Is there a gap in a four-state chain with the moves 01 ↔ 33 and 31 ↔ 32?

Each site of an infinite chain has the states |0⟩, |1⟩, |2⟩, |3⟩, and H = Σhᵢ, where hᵢ acts on 2 consecutive sites as P₁ + P₂ + (1/2)P₃, with orthogonal projectors on
P₁: |01⟩ − |33⟩
P₂: 3|31⟩ − |32⟩
P₃: |12⟩
Bound Δ, the infimum of the positive spectrum over all finite defects and domain walls between zero-energy states.

All bounds are rounded outwards (lower ones down, upper ones up). The percentage width comes from the printed bounds.

The moves conserve the count 2N(1) + 2N(2) + N(3). Up to period 3, the repeating patterns on which no term acts are 0, 1, 2, 02, 03, 002, 003, 021, 022 and 023.

Upper bounds. H maps a finite defect in such patterns only to other shapes and positions of it, and any positive level among these is at least Δ. A search of thousands of defects for low levels gave these examples:
- …000 1 000… and …000 33 000… form a closed class, which stays in place. On it 2H = [[1,−1], [−1,1]]. Here there is 1 zero mode, and the next level is 1.
- …111 222… cannot move. On it H = 1/2.
- …000 3 222… and …000 31 222… form a closed class, which stays in place. On it 10H = [[1,−3], [−3,14]]. Here the lowest level is (15 − √205)/20 ≤ 0.0341090.

On 3 sites, h₁+h₂ splits the strings on which it acts into connected classes:
001 033 (and 9 more with this spectrum): [[1,−1], [−1,1]]/2, eigenvalues 0, 1
011 012 331 332: [[5,0,−5,0], [0,10,0,−5], [−5,0,14,−3], [0,−5,−3,6]]/10, characteristic polynomial 80x⁴ − 280x³ + 300x² − 100x + 9, eigenvalues 0.145, 0.353, 1.28, 1.72
013 301 333: [[1,0,−1], [0,1,−1], [−1,−1,2]]/2, eigenvalues 0, 1/2, 3/2
112 (and 5 more with this spectrum): 1/2
312 322: [[14,−3], [−3,1]]/10, characteristic polynomial 20x² − 30x + 1, eigenvalues (15 − √205)/20, (15 + √205)/20

Lower bounds. Let εₘ be the least nonzero level of m consecutive terms with open ends. Terms more than 1 apart commute, so their products are ≥ 0, and ‖h‖ ≤ 1. Squaring the block and adding its translates, as Knabe did, then gives Δ ≥ (mεₘ − 1)/(m − 1), which no length below makes positive. More flexibly, a semidefinite program makes Σᵢⱼhᵢhⱼ/(m − |i − j|) − γΣhᵢ/m + Y⊗1 − 1⊗Y ≥ 0 on the block, where Y acts on the excited states of m − 1 terms, within each class of strings that they connect. Over all translates Y cancels and only distant products are missing, so H² ≥ γH and Δ ≥ γ.
m | largest matrix | εₘ ≥ | in the class of | unknowns in Y | γ | seconds
2 | 4 | 0.0341 | 312 | 3 | fails (≈ −0.20) | 0.02
3 | 6 | 0.0341 | 0312 | 32 | 0.0341089 | 0.2
4 | 10 | 0.0341 | 00312 | – | not run | 0.05
5 | 16 | 0.0341 | 000312 | – | not run | 0.4

What mattered at m = 3. Each version of that inequality is limited by a worst block state (uncertified), whose products at distance 0, 1, … add up to about the best γ, in units of its energy. With Y = 0 it has 22, 52, 26% of its energy on successive terms (averaged over degenerate states), whereas Y forces equal shares.
version | % of its energy in the leading parts of h | products by distance | γ
Y = 0 | P₃: 62, P₂: 38 | 0.690, −0.977, ≈0 | none
no products beyond distance 1 | P₁: 80, P₃: 13, P₂: 7 | 0.934, −0.947 | none
full | P₃: 67, P₂: 33 | 0.6627, −0.6286, ≈0 | 0.0341089

So 0.0341089 ≤ Δ ≤ 0.0341090, a width of under 0.001% of the upper bound.